Eight impenetrable particles of unequal masses

Point particles of masses 4, 1, 4, 1, 4, 4, 1 and 4 keep that order in a hard box of length 1. H = −Σ(1/mᵢ)∂ᵢ², and ψ vanishes at every contact, so this is a billiard in an 8-simplex. Bound its ground energy E, in units of π².

Bounds are rounded outwards (lower ones down, upper ones up). Percentages come from the printed bounds.

Equal masses m are free fermions with E = 204/m, and adding mass lowers E, so 51 ≤ E ≤ 204.

Let s₀, …, s₈ be the gaps. Their product φ is positive, and its local energy Hφ/φ, whose minimum is a lower bound (Barta), is 1/(2s₀s₁) + 2/(s₁s₂) + 1/(2s₂s₃) + 2/(s₃s₄) + 1/(2s₄s₅) + 1/(2s₅s₆) + 2/(s₆s₇) + 1/(2s₇s₈). Apply AM–GM with the weights (4, 8, 2, 8, 3, 3, 7, 4)/39. The resulting monomial is least at s = (4, 12, 10, 10, 11, 6, 10, 11, 4)/78, so π²E ≥ 8×39³/(4⁸·6⁶·7⁷·8¹⁸·10³⁰·11²²·12¹⁸·16⁸)^(1/39), or E ≥ 58.68.

Dropping the kinetic energy of every (k + 1)-th particle turns it into a wall that may stand anywhere. A block between walls costs e/length², and by Hölder the blocks together cost at least (Σ∛e)³. Unequal blocks are triangles and tetrahedra, certified by finite elements. Their e and all cube roots are rounded down.

k | frozen particles | blocks' masses and e | cost
1 | 1, 3, 5, 7 | (1) 1; (1) 1; (4) 1/4; (4) 1/4 | (1 + 1 + 0.629 + 0.629)³ ≥ 34.58
1 | 2, 4, 6, 8 | (4) 1/4; (4) 1/4; (4) 1/4; (1) 1 | (0.629 + 0.629 + 0.629 + 1)³ ≥ 24.06
2 | 1, 4, 7 | (1, 4) 2.812; (4, 4) 5/4; (4) 1/4 | (1.411 + 1.077 + 0.629)³ ≥ 30.28
2 | 2, 5, 8 | (4) 1/4; (4, 1) 2.812; (4, 1) 2.812 | (0.629 + 1.411 + 1.411)³ ≥ 41.09
2 | 3, 6 | (4, 1) 2.812; (1, 4) 2.812; (1, 4) 2.812 | (1.411 + 1.411 + 1.411)³ ≥ 75.84
3 | 1, 5 | (1, 4, 1) 10.34; (4, 1, 4) 6.027 | (2.178 + 1.819)³ ≥ 63.85
3 | 2, 6 | (4) 1/4; (4, 1, 4) 6.027; (1, 4) 2.812 | (0.629 + 1.819 + 1.411)³ ≥ 57.46
3 | 3, 7 | (4, 1) 2.812; (1, 4, 4) 6.327; (4) 1/4 | (1.411 + 1.849 + 0.629)³ ≥ 58.81
3 | 4, 8 | (4, 1, 4) 6.027; (4, 4, 1) 6.327 | (1.819 + 1.849)³ ≥ 49.35

Each particle moves in k of its k + 1 rows, so E ≥ 34.58 + 24.06 ≥ 58.64, E ≥ (30.28 + 41.09 + 75.84)/2 ≥ 73.60 and E ≥ (63.85 + 57.46 + 58.81 + 49.35)/3 ≥ 76.49. From above, try Πsᵃ, with a power a for each gap.

gap | adjacent Σ1/m | a | Σ(1/m)/(2a − 1) | mean s
s₀ | 1/4 | 1 | 1/4 | 3/33.5 = 0.090
s₁ | 1/4 + 1 = 5/4 | 3/2 | 5/8 | 4/33.5 = 0.119
s₂ | 1 + 1/4 = 5/4 | 3/2 | 5/8 | 4/33.5 = 0.119
s₃ | 1/4 + 1 = 5/4 | 3/2 | 5/8 | 4/33.5 = 0.119
s₄ | 1 + 1/4 = 5/4 | 3/2 | 5/8 | 4/33.5 = 0.119
s₅ | 1/4 + 1/4 = 1/2 | 5/4 | 1/3 | 3.5/33.5 = 0.104
s₆ | 1/4 + 1 = 5/4 | 3/2 | 5/8 | 4/33.5 = 0.119
s₇ | 1 + 1/4 = 5/4 | 3/2 | 5/8 | 4/33.5 = 0.119
s₈ | 1/4 | 1 | 1/4 | 3/33.5 = 0.090

With Σ(2a + 1) = 33.5 and the fourth column's sum, Dirichlet's integral gives π²E ≤ 32.5×31.5×(55/12)/4. A polynomial factor improves on it:

degree | terms | E ≤ | excess over 76.49 | time
0 | 1 | 118.9 | 55% | 10 ms
1 | 9 | 115.8 | 51% | 7 ms
2 | 45 | 106.4 | 39% | 10 ms
3 | 165 | 103.8 | 36% | 60 ms

So 76.49 ≤ E ≤ 103.8, where the lower bound is that of k = 3. The last trial state has the mean gaps (0.077, 0.125, 0.125, 0.126, 0.126, 0.095, 0.125, 0.125, 0.077), which as rounded add up to 1.001.